Classical Heisenberg spins on the honeycomb lattice, with J₁ and J₄

The infinite honeycomb lattice consists of the integer points (x, y) with x − y not divisible by 3, with metric R² = x² + xy + y². Each site has a classical unit vector S in three dimensions, and H = Σ J Sᵢ·Sⱼ, counting each pair once, with couplings labelled by symmetry class.

class | R² | example | pairs per site
1 | 1 | (1,0) to (0,1) | 3/2
4 | 7 | (−2,0) to (0,1) | 3

Bound the ground-state energy per site, E₀, for (J₁, J₄) = (4, −1), (−4, 1), (20, −1) and (5, −2).

Decimal bounds are rounded outwards (lower ones down, upper ones up). The field that saturates the spins is rounded up, and gaps come from the printed bounds.

The Luttinger–Tisza method relaxes |S| = 1 on every site to ⟨|S|²⟩ = 1 on average. The energy is then a quadratic form in Fourier modes, so E₀ ≥ min λ(k), where λ is the lowest eigenvalue of Λ = ½ Σ J e^(ik·r), summed over the separations r from one sublattice to another. Here k·r = ux + vy, and the sublattices are those of (0,1) and (1,0). The nonzero upper entries are
Λ₁₂ = (1/2)J₁(e^(i(u−v)) + e^(iv) + e^(−iu)) + (1/2)J₄(e^(i(3u−2v)) + e^(i(2u−3v)) + e^(i(u+2v)) + e^(i(−u+3v)) + e^(i(−2u−v)) + e^(i(−3u+v)))

Symmetric points of the zone, with some exact eigenvalues, are:
k₁ = (0°, 0°): (−3J₁ − 6J₄)/2, (3J₁ + 6J₄)/2
k₂ = (120°, 0°): 0 (×2)
k₃ = (120°, 60°): (−J₁ − 2J₄)/2, (J₁ + 2J₄)/2

For (4, −1), in terms of each class's mean C = ⟨Sᵢ·Sⱼ⟩, the energy per site is E = 6C₁ − 3C₄ ≥ −9.
In floating point, λ = −3, 0, −1 at the symmetric points. The least found is −5.0303, at k = (56°, 0°). A grid of N steps along each reciprocal period misses at most B(2π/N)²/8, where B sums bounds on Λ's second derivatives in those phases. With B = 12, the grids N = 8, 64, 8192 (refined only where needed, in interval arithmetic) have the least λ = −5, −5.0302, −5.0303, and so prove E₀ ≥ −5.93, −5.045, −5.0304, in 0.4 s.
Coplanar spins at azimuth k·r + φ on the site at r (one φ for each sublattice), with k = (56°, 0°), φ = (0°, 180°), all at polar angle 90° (as whenever none is given), have C = (−0.70613, 0.26452) and E ≤ −5.0303. So −5.0304 ≤ E₀ ≤ −5.0303. Relative to the size of the upper bound, the gaps were 79% (bonds) and 0.0020% (Luttinger–Tisza, all from the grid and rounding). The lower bound used only ⟨|S|²⟩ = 1, so it holds for every mode. The uniform mode has eigenvalue 3, so at magnetization M, E ≥ −5.0304 + 8.0304M², and a field h ≥ 16.07, which adds −hM, saturates the spins.

For (−4, 1), E = −6C₁ + 3C₄ ≥ −9.
Here λ = −3, 0, −1 at the symmetric points. The least found is −5.0303, at k = (56°, 0°). With B = 12, the grids N = 8, 64, 8192 have the least λ = −5, −5.0302, −5.0303, and so prove E₀ ≥ −5.93, −5.045, −5.0304, in 0.1 s.
Coplanar spins with k = (56°, 0°), φ = (0°, 0°) have C = (0.70613, −0.26452) and E ≤ −5.0303. So −5.0304 ≤ E₀ ≤ −5.0303. The gaps were 79% (bonds) and 0.0020% (Luttinger–Tisza, all from the grid and rounding).

For (20, −1), E = 30C₁ − 3C₄ ≥ −33. A squared sum of the spins a, b, c, … of a cluster is never negative, and averaging it over the cluster's symmetry images constrains these means. Brackets give the classes of its pairs. Elaborate squares can do better than simple ones, but are listed only where they match the best bound from λ.
On the 4-site cluster a (0,−2), b (−2,0), c (1,0), d (0,1) [cd in class 1; ab in a further class 3, with R² = 4; ac, bd in 4; ad, bc in a further class 5, with R² = 9], ⟨|a + b + 2c + 2d|²⟩ = 10 + 8C₁ + 8C₄ + 2C₃ + 8C₅, so 5 + 4C₁ + 4C₄ + C₃ + 4C₅ ≥ 0. On the 4-site cluster a (1,0), b (2,0), c (0,1), d (3,1) [ab, ac in 1; bc, bd in a further class 2, with R² = 3; ad in 4; cd in 5], ⟨|3a + 3b + c − d|²⟩ = 20 + 24C₁ − 6C₄ − 2C₅, so 10 + 12C₁ − 3C₄ − C₅ ≥ 0. On a (0,−1), b (−1,0), c (1,0), d (2,0), e (0,1), f (0,2) [ab, cd, ce, ef in 1; ac, be, cf, de in 2; ae, bc, df in 3; ad, bf in 4; af, bd in 5], ⟨|3c + d + 3e + f − a − b|²⟩ = 22 + 32C₁ − 4C₄ − 10C₃ − 4C₅, so 11 + 16C₁ − 2C₄ − 5C₃ − 2C₅ ≥ 0. Adding these three with weights 5, 18 and 1 cancels C₃ and C₅ and leaves 216 + 252C₁ − 36C₄ ≥ 0, or L₁ = 6 + 7C₁ − C₄ ≥ 0. So E + 27 = 3L₁ + 9(1 + C₁) ≥ 0.
Here λ = −27, 0, −9 at the symmetric points. The least found is −27, at k₁.
Collinear spins with k = (0°, 0°), φ = (0°, 180°) have C = (−1, −1) and E = −27. So E₀ = −27. The gaps were 22% (bonds) and 0 (squares).

For (5, −2), E = (15/2)C₁ − 6C₄ ≥ −27/2. Better, E + 159/14 = (15/14)L₁ + (69/14)(1 − C₄) ≥ 0.
Here λ = −3/2, 0, −1/2 at the symmetric points. The least found is −7.0557, at k = (35.3°, −35.3°). With B = 22, the grids N = 8, 64, 8192 have the least λ = −6.8374, −7.0540, −7.05569, and so prove E₀ ≥ −8.6, −7.081, −7.0557.
Coplanar spins with k = (35.3°, −35.3°), φ = (0°, 165.6°) have C = (−0.61663, 0.40516) and E ≤ −7.0556. So −7.0557 ≤ E₀ ≤ −7.0556. The gaps were 91% (bonds), 61% (squares) and 0.0014% (Luttinger–Tisza, all from the grid and rounding).